Order of two Bloch levels at k = (0, 1/2) in an oblique lattice with plane group p2

A particle in the infinite continuum has H = −∇² + V, with

V = 0.1 C₁ − 0.1 C₂
C₁ = cos x
C₂ = cos y

The coordinates are the phases bᵢ·r of the cell's reciprocal basis, so ∇² = ∂x² + 0.5∂x∂y + 1.25∂y², with energies in units of ħ²b₁²/2m. Reciprocal vectors G = (h, j) have integer entries, and |G|² = h² + 0.5hj + 1.25j².

At Bloch vector k = (0, 1/2), sector A is even under (x, y) → (−x, −y). Sector B is odd under (−x, −y). Bound their lowest levels, E_A and E_B, and Δ = E_B − E_A.

Bounds and percentage ranges are rounded outwards (lower limits down, upper ones up). Percentages, and bounds on Δ for this V, come from the printed numbers.

Term by term, V ≥ v = −(0.1×1 + 0.1×1) = −0.2.

Sector A has symmetrized waves of kinetic energy 0.3125, 1.0625, 1.5625, …, of which six are needed.

function | kinetic energy t | mean square
f₁ = cos(y/2) | 0.3125 | 1/2
f₂ = cos(x − y/2) | 1.0625 | 1/2
f₃ = cos(x + y/2) | 1.5625 | 1/2
f₄ = cos(3y/2) | 2.8125 | 1/2
f₅ = cos(x − 3y/2) | 3.0625 | 1/2
f₆ = cos(2x − y/2) | 3.8125 | 1/2

C₁f₁ = (1/2) f₂ + (1/2) f₃
C₂f₁ = (1/2) f₁ + (1/2) f₄
Vf₁ = −0.05 f₁ + 0.05 f₂ + 0.05 f₃ − 0.05 f₄
C₁f₂ = (1/2) f₁ + (1/2) f₆
C₂f₂ = (1/2) f₃ + (1/2) f₅
Vf₂ = 0.05 f₁ − 0.05 f₃ − 0.05 f₅ + 0.05 f₆

So f₁ has energy θ = 0.3125 − 0.05 = 0.2625, and squared couplings (after normalization) w₂ = 0.05² = 0.0025, w₃ = 0.05² = 0.0025 and w₄ = 0.05² = 0.0025. Orthogonal to f₁ and f₂, H ≥ t + v ≥ 1.5625 − 0.2 = 1.3625. So E = 0.2557 is a lower bound if the Schur complement of H − E on f₁ and f₂ is nonnegative. Each other function lowers that by at most the product of its couplings over t + v − E, which leaves 1/2 × [[a, b], [b, c]], with
a = 0.0068 − 0.0025/1.1068 − 0.0025/2.3568 ≥ 0.00348
c = 0.8068 − 0.0025/1.1068 − 0.0025/2.6068 − 0.0025/3.3568 ≥ 0.80283
|b| = |0.05 + 0.0025/1.1068| ≤ 0.05226
As a > 0 and ac ≥ b², E_A ≥ 0.2557. From above, f₁ + u f₂ has energy (0.2625 + 0.1 u + 1.0625 u²)/(1 + u²), and u = −0.062 gives E_A ≤ 0.2594.

Sector B starts at t = 0.3125, 1.0625, 1.5625, …, of which six are needed.

function | t | mean square
g₁ = sin(y/2) | 0.3125 | 1/2
g₂ = sin(x − y/2) | 1.0625 | 1/2
g₃ = sin(x + y/2) | 1.5625 | 1/2
g₄ = sin(3y/2) | 2.8125 | 1/2
g₅ = sin(x − 3y/2) | 3.0625 | 1/2
g₆ = sin(2x − y/2) | 3.8125 | 1/2

C₁g₁ = −(1/2) g₂ + (1/2) g₃
C₂g₁ = −(1/2) g₁ + (1/2) g₄
Vg₁ = 0.05 g₁ − 0.05 g₂ + 0.05 g₃ − 0.05 g₄
C₁g₂ = −(1/2) g₁ + (1/2) g₆
C₂g₂ = (1/2) g₃ + (1/2) g₅
Vg₂ = −0.05 g₁ − 0.05 g₃ − 0.05 g₅ + 0.05 g₆

Here θ = 0.3125 + 0.05 = 0.3625, and w₂ = 0.05² = 0.0025, w₃ = 0.05² = 0.0025 and w₄ = 0.05² = 0.0025. Keeping g₁ and g₂, with E = 0.3556 below 1.5625 − 0.2:
a = 0.0069 − 0.0025/1.0069 − 0.0025/2.2569 ≥ 0.0033
c = 0.7069 − 0.0025/1.0069 − 0.0025/2.5069 − 0.0025/3.2569 ≥ 0.70265
|b| = |−0.05 + 0.0025/1.0069| ≤ 0.04752
As a > 0 and ac ≥ b², E_B ≥ 0.3556. From above, g₁ + u g₂ has energy (0.3625 − 0.1 u + 1.0625 u²)/(1 + u²), and u = 0.071 gives E_B ≤ 0.3590.

So far 0.0962 ≤ Δ ≤ 0.1033, which already puts A lower. Now let P project on a sector's n functions of least kinetic energy, listed above or not. Ritz's upper bound ignores the rest. Schur's lower bound keeps the couplings to them, but lowers V to −0.2 among them. Aronszajn's lowers W = V + 0.2 ≥ 0 to WP(PWP)⁻¹PW, and also bounds the second level, which Temple's inequality needs.

sector | n | Ritz (upper) | Schur | Aronszajn | Temple | (upper − best lower)/splitting | time
A | 1 | 0.2625 | 0.2550 | 0.2554 | 0.2503 | 7.1% | 4 ms
A | 3 | 0.2573 | 0.2561 | 0.2561 | 0.2540 | 1.2% | 4 ms
A | 7 | 0.2562462 | 0.2562450 | 0.2562450 | 0.2562395 | 0.0012% | 4 ms
B | 1 | 0.3625 | 0.3539 | 0.3542 | 0.3479 | 8.3% | 4 ms
B | 3 | 0.3572 | 0.3560 | 0.3560 | 0.3535 | 1.2% | 3 ms
B | 7 | 0.35613571 | 0.35613473 | 0.35613473 | 0.35612917 | 0.00098% | 3 ms

Hence 0.09988853 ≤ Δ ≤ 0.09989071, and A is lower. Among all the levels at this k (uncertified), E_A is band 1 and E_B is band 2.

First-order perturbation theory gives Δ = 0.1. Second order gives 0.2625 − 0.0025/0.75 − 0.0025/1.25 − 0.0025/2.5 ≈ 0.25616667 for A, which is provably too low, by 0.078% to 0.080% of |Δ|. For B it gives 0.3625 − 0.0025/0.75 − 0.0025/1.25 − 0.0025/2.5 ≈ 0.35616667, which is provably too high, by 0.030% to 0.032% of |Δ|.

With λV in place of V, second order predicts Δ ≈ 0.1 λ.

λ | predicted | certified Δ
−1 | −0.100 | [−0.0999, −0.0998]
0.25 | 0.0250 | [0.0249, 0.0250]
0.5 | 0.0500 | [0.0499, 0.0500]
1 | 0.100 | [0.0998, 0.0999]
2 | 0.200 | [0.199, 0.200]
4 | 0.400 | [0.393, 0.394]